Quantum Max Cut on a graph with 8 vertices and 17 edges

On 8 qubits, hᵢⱼ = (1 − SWAPᵢⱼ)/2 projects on a singlet. Bound the top eigenvalue λ of Σ hᵢⱼ over the 17 edges 1–2, 2–3, 2–4, 2–5, 2–6, 2–7, 2–8, 3–4, 3–7, 3–8, 4–5, 4–7, 5–6, 5–7, 6–7, 6–8, 7–8.

Bounds are rounded outwards (lower ones down, upper ones up). Percentages come from the printed bounds, and the share of λ that the matching achieves is rounded down.

Any state's score bounds λ from below. A maximum cut, {1,4,6,7,8} | {2,3,5}, misses 2–3, 2–5, 4–7, 6–7, 6–8, 7–8, and scores 11/2 as a product state. Singlets on the matching 1–2, 3–8, 4–7, 5–6 leave 1/4 on the other edges, and score 4 + 13/4 = 7.25.

From above, a star of d edges has Σh ≤ (d+1)/2, so the positive parts of 2⟨h⟩ − 1 form a fractional matching. Its dual, yᵢ + yⱼ ≥ 1 with y = 1 on {2} and 1/2 on {3…8} (0 elsewhere), gives λ ≤ (17 + 4)/2 = 10.5.

Squares of Hermitian operators are nonnegative, and expand by h² = h and {hᵢⱼ, hᵢₖ} = (hᵢⱼ + hᵢₖ − hⱼₖ)/2. Images are under the 10 symmetries generated by (4 8)(5 6) and (3 4 5 6 8).
  (6 − 4h₁₂ − (h₂₃ + h₂₄ + h₂₅ + h₂₆ + h₂₇ + h₂₈))² ≤ 36 − 20h₁₂ − 6.5(h₂₃ + h₂₄ + h₂₅ + h₂₆ + h₂₇ + h₂₈) − 0.5(h₃₄ + h₃₇ + h₃₈ + h₄₅ + h₄₇ + h₅₆ + h₅₇ + h₆₇ + h₆₈ + h₇₈) (non-edges dropped), weight 2
  (2 − (h₂₃ + h₃₄ + h₃₇ + h₃₈))² = 4 − 1.5(h₂₃ + h₃₄ + h₃₇ + h₃₈) − 0.5(h₂₄ + h₂₇ + h₂₈ + h₄₇ + h₄₈ + h₇₈), weight 12, 5 images
  (3 − 2(h₃₄ + h₃₇ + h₄₇))² = 9 − 6(h₃₄ + h₃₇ + h₄₇), weight 1, 5 images
The weighted sum is ≥ 0, with constant 2×36 + 5×12×4 + 5×9 = 357. Dropping non-edges, each coefficient of −h should reach 43:
  1–2: 2×20 = 40, short by 3
  2–3, 2–4, 2–5, 2–6, 2–8: 2×6.5 + 12×1.5 + 2×12×0.5 = 43
  2–7: 2×6.5 + 5×12×0.5 = 43
  3–4, 3–8, 4–5, 5–6, 6–8: 2×0.5 + 2×12×1.5 + 6 = 43
  3–7, 4–7, 5–7, 6–7, 7–8: 2×0.5 + 12×1.5 + 2×12×0.5 + 2×6 = 43
Since h ≤ 1, λ ≤ (357 + 3)/43 < 8.3721.

Diagonalization certifies 7.61803 ≤ λ ≤ 7.61804. Measured from the lower end, the stars are 38% off and these squares 9.9%. At level k of a hierarchy, a semidefinite program finds the best sum of squares of degree-k polynomials in Paulis or swaps:
  Pauli level 1 (8 moments): λ ≤ 9.3568, 23% off
  swap level 1 (38 moments): λ ≤ 7.6833, 0.86% off
  Pauli level 2 (38 moments): λ ≤ 7.6596, 0.55% off
  swap level 1 plus products of two edges (85 moments, 0.2 s): λ ≤ 7.61804, <0.001% off

Uncertified ⟨h⟩ at swap level 1 (in brackets, one of several top eigenstates, symmetrized), for one edge of each symmetry class: 0.86 (1.00) on 1–2, 0.32 (0.25) on 2–3, 0.15 (0.25) on 2–7, 0.59 (0.62) on 3–4, 0.42 (0.40) on 3–7. The relaxation puts 7.618 on the 21 pairs within {2…8}, where a total spin ≥ 1/2 allows (7 − 1)(7 + 3)/8 = 7.5. That constraint alone gives 7.6640, closing 30% of the gap.

Total spin 4 scores 0. For each lower total spin S, the top eigenvalue, and its bound from swap level 1 with ⟨hS²⟩ = S(S+1)⟨h⟩ imposed:
  S = 3, irrep [7,1], dimension 8 − 1 = 7: 4; bound 4.001
  S = 2, irrep [6,2], dimension 28 − 8 = 20: 6.5; bound 6.501
  S = 1, irrep [5,3], dimension 56 − 28 = 28: x/2 ≈ 7.309, where x² − 27x + 181 = 0; bound 7.326
  S = 0, irrep [4,4], dimension 70 − 56 = 14: x/2 ≈ 7.618, where x² − 26x + 164 = 0; bound 7.664
Only S = 0 has a bound reaching λ.

By the printed squares alone, the matching achieves 7.25/8.3721 ≥ 86.5% of λ.